Two electrons in an elliptic quantum dot in a magnetic field

Two electrons in a trap with frequencies 1 and 1.5, and a magnetic field of cyclotron frequency 1.5, have the relative Hamiltonian H = p² + ¼[1.5625x² + 2.8125y²] − 0.75L + λ/r on ℝ², in oscillator units, with λ = 4 and L the angular momentum. E₁ ≤ E₂ ≤ … are its triplet levels that are odd under inversion.

Bounds, including ρ, are rounded outwards (lower ones down, upper ones up), and the starting bound on E₆ is lowered by a further 0.001. Gaps come from the printed numbers.

At λ = 0 the modes have frequencies ½[√(2.5² + 1.5²) ∓ √(0.5² + 1.5²)], so the levels 0.667169(i + ½) + 2.248307(j + ½), with i + j odd, begin with 2.1249 at (1, 0), 3.4592 at (3, 0), 3.7060 at (0, 1), 4.7936 at (5, 0), 5.0404 at (2, 1) and 6.1279 at (7, 0). The tangent 4/r ≥ 6/2.19 − 2r²/2.19³ takes 0.76165 off each squared trap frequency, leaving modes 0.3022 and 1.9711. So E₁ ≥ 4.178 from 2.7397 + 1.5 × 0.3022 + 0.5 × 1.9711 and E₂ ≥ 4.782 from 2.7397 + 3.5 × 0.3022 + 0.5 × 1.9711.

Trial functions are rᵏ exp(ilθ) exp(−0.35r²), with θ the angle from the x axis and |l| ≤ k ≤ D. H sends rᵏ to (l² − k²)rᵏ⁻² + λrᵏ⁻¹ + (1.4k + 1.4 − 0.75l)rᵏ + (0.213125 − 0.3125 cos²θ)rᵏ⁺², and between l = −1, 1 and 3, cos²θ has diagonal 1/2, 1/2, 1/2 and couplings 1/4 and 1/4.

Levels rise with λ, and if Eₙ₊₁ ≥ ρ, a state with mean η < ρ and variance σ² proves Eₙ ≥ η − σ²/(ρ − η). So start from E₆ ≥ 6.126, and raise λ while the Ritz value of E₅ (D = 28) stays under that.
λ | Ritz values just below η | η − σ²/(ρ − η) | from here on
1.7 | 3.27, 4.26, 4.92, 5.43 | 6.0366 − (4.3×10⁻¹⁵)/(6.126 − 6.0366) | E₅ ≥ 6.036
3.1 | 4.10, 4.91, 5.81 | 5.9472 − (8.7×10⁻¹³)/(6.036 − 5.9472) | E₄ ≥ 5.947
3.3 | 4.20, 5.00 | 5.9254 − (2.6×10⁻¹⁴)/(5.947 − 5.9254) | E₃ ≥ 5.925

At λ = 4, take ρ = 5.925. On the lowest two Ritz vectors, each negative eigenvalue μ of H − ρ against (H − ρ)² gives one of Lehmann's lower bounds ρ + 1/μ, from E₂ down. E₁'s gap is relative to its Coulomb shift 2.45.
D | functions | E₂ | E₁ | σ² for E₁ | gap | time
4 | 12 | [4.91, 5.58] | [4.47, 4.61] | 0.056 | 5.7% | 8 ms
6 | 24 | [5.21, 5.38] | [4.567, 4.578] | 0.011 | 0.45% | 10 ms
8 | 40 | [5.298, 5.330] | [4.5729, 4.5740] | 0.0013 | 0.045% | 20 ms
12 | 84 | [5.32317, 5.32355] | [4.5735786, 4.5735838] | 7.0×10⁻⁶ | 0.00021% | 40 ms
16 | 144 | [5.3235045, 5.3235062] | [4.573582729, 4.573582745] | 1.9×10⁻⁸ | 6.5×10⁻⁷% | 80 ms
For E₁ alone, ρ = 4.782 would have served too. E₁'s trial state has weights 0.0002, 0.0291, 0.7255, 0.2204, 0.0231, 0.0016 in l = −3, −1, 1, 3, 5, 7, and under 0.0001 in each other l.